Band minimum with Rashba spin–orbit coupling and a Zeeman term, in a centred rectangular lattice with plane group c2mm

A spin-½ particle in the infinite plane has H = p² + p₁σy − p₂σx + 0.6 σz + V, where p₁ and p₂ are the components of −i∇ along ∇x and across it (on the side of ∇y), and

V = 3 C₁ + 2 C₂
C₁ = cos 2x
C₂ = cos 3x cos y

The coordinates are the phases bᵢ·r of the conventional cell's reciprocal basis, so ∇² = ∂x² + 1.5∂y², with energies in units of ħ²b₁²/2m. Reciprocal vectors G = (h, j) have integer entries with h + j even, and |G|² = h² + 1.5j². Bound its least energy E₁ over all Bloch vectors.

Bounds are rounded outwards (lower ones down, upper ones up), and squared distances are rounded up. Percentages come from the printed numbers.

Term by term V ≥ −(3×1 + 2×1) = −5, and subdividing the cell proves V ≥ v = −4.05. First bound E₀, the least energy of p² + V, whose eigenfunction is positive and so fully symmetric.

function | t = p² | mean square
f₁ = 1 | 0 | 1
f₂ = cos x cos y | 2.5 | 1/4
f₃ = cos 2x | 4 | 1/2
f₄ = cos 3x cos y | 10.5 | 1/4
f₅ = cos 4x | 16 | 1/2
f₆ = cos 5x cos y | 26.5 | 1/4

C₁f₁ = f₃
C₂f₁ = f₄
Vf₁ = 3 f₃ + 2 f₄
C₁f₃ = (1/2) f₁ + (1/2) f₅
C₂f₃ = (1/2) f₂ + (1/2) f₆
Vf₃ = 1.5 f₁ + f₂ + 1.5 f₅ + f₆

Orthogonal to f₁ and f₃, p² + V ≥ t + v ≥ 2.5 − 4.05 = −1.55. So E = −1.732 is a lower bound if the Schur complement of p² + V − E on f₁ and f₃ is nonnegative. Each other function lowers that by at most the product of its couplings over t + v − E, which leaves [[a, b], [b, c]], with
a = 1.732 − 1/8.182 ≥ 1.6097
c = 2.866 − 0.25/0.182 − 1.125/13.682 − 0.25/24.182 ≥ 1.3998
b = 1.5
As a > 0 and ac ≥ b², E₀ ≥ −1.732. From above, f₁ + u f₃ has energy (3 u + 2 u²)/(1 + 0.5 u²), and u = −0.61 gives E₀ ≤ −0.915. More functions give −1.0467 ≤ E₀ ≤ −1.0466.

Without V the least energy is min [p² − √(p² + 0.36)] = −0.6, so E₁ ≥ −4.650. Multiplying the minimizing spinor plane wave by that eigenfunction gives E₁ ≤ E₀ − 0.6 ≤ −1.646. Completing squares, H = (p₁ + 0.5σy)² + (p₂ − 0.5σx)² − 0.5 + 0.6σz + V. A gauge field, even a matrix one, can't bring the kinetic energy below that of the spinor's modulus, so this diamagnetic inequality gives E₁ ≥ E₀ − 0.5 − 0.6 ≥ −2.147. Or give a share s of p² to the spin terms and the rest to V, and add the two parts' least energies. These rows include the best of s = 0.1, 0.2, …, 0.9:

s | spin part ≥ | lattice part ≥ | E₁ ≥
0.2 | −1.322 | −1.226 | −2.548
0.4 | −0.769 | −1.465 | −2.234
0.6 | −0.633 | −1.796 | −2.429

V's symmetries, with the spin turned to match and time reversed for each reflection, leave 1/4 of the zone, a quadrilateral with corners Γ = (0, 0), (1, 0), (1, 1/6) and (0, 5/6). Keep 138 spinor waves, and use H ≥ p² − |p| − 4.65 on the rest, with |p| ≥ |G| − max |k|, in a Schur complement at energy 1.1, to get a lower matrix. Cut the domain into cells, and let μ be the lower matrix's least eigenvalue at k, which is at most the lowest band there. For any point c, μ − |k − c|² is concave in k, so its least value at the corners bounds the whole cell. With rounded entries, eight triangles give E₁ ≥ −1.870:

corners | μ there | c | squared distance to c | least difference
Γ, (1/4, 1/4), (0, 5/12) | −1.778, −1.748, −1.698 | (0.04, 0.14) | 0.031, 0.063, 0.117 | −1.815
Γ, (1/2, 0), (1/2, 1/12) | −1.778, −1.756, −1.753 | (0.23, 0.03) | 0.055, 0.075, 0.078 | −1.833
Γ, (1/2, 1/12), (1/2, 1/2) | −1.778, −1.753, −1.629 | (0.19, 0.19) | 0.091, 0.114, 0.241 | −1.870
(0, 5/12), (1/2, 1/2), (0, 5/6) | −1.698, −1.629, −1.711 | (0.14, 0.64) | 0.095, 0.159, 0.076 | −1.793
(1/4, 1/4), (1/2, 1/2), (0, 5/12) | −1.748, −1.629, −1.698 | (0.21, 0.32) | 0.009, 0.133, 0.059 | −1.762
(1/2, 0), (1, 0), (1/2, 1/12) | −1.756, −1.722, −1.753 | (0.72, 0.03) | 0.050, 0.080, 0.053 | −1.806
(1/2, 1/12), (1, 0), (1, 1/6) | −1.753, −1.722, −1.711 | (0.72, 0.06) | 0.050, 0.084, 0.096 | −1.807
(1/2, 1/12), (1, 1/6), (1/2, 1/2) | −1.753, −1.711, −1.629 | (0.69, 0.19) | 0.054, 0.097, 0.181 | −1.810

Ritz's value at Γ gives E₁ ≤ −1.777784. The slack is the distance to the best upper bound, as a share of E₀ − E₁ ≈ 0.731. Now bisect the worst cell repeatedly, each half keeping its parent's bound if that is better. Here the corner values and distances aren't rounded.

method | E₁ ≥ | slack | time
diamagnetic | −2.147 | 51% | –
sharing, s = 0.4 | −2.234 | 62% | –
two triangles | −2.158 | 52% | 32 ms
eight triangles | −1.869 | 12% | 0.1 s
30 triangles | −1.7812 | 0.47% | 0.6 s
120 triangles | −1.777795 | 0.0015% | 2.6 s

So −1.777795 ≤ E₁ ≤ −1.777784. The spin terms gain between 1.21 and 1.22 times what they do without V. At other couplings:

spin–orbit terms times | E₀ − E₁ | without V | a near-best k
0.5 | [0.630, 0.631] | 0.600 | (0, 0)
1 | [0.731, 0.732] | 0.600 | (0, 0)
1.5 | [1.027, 1.028] | 0.723 | (0, 0.63)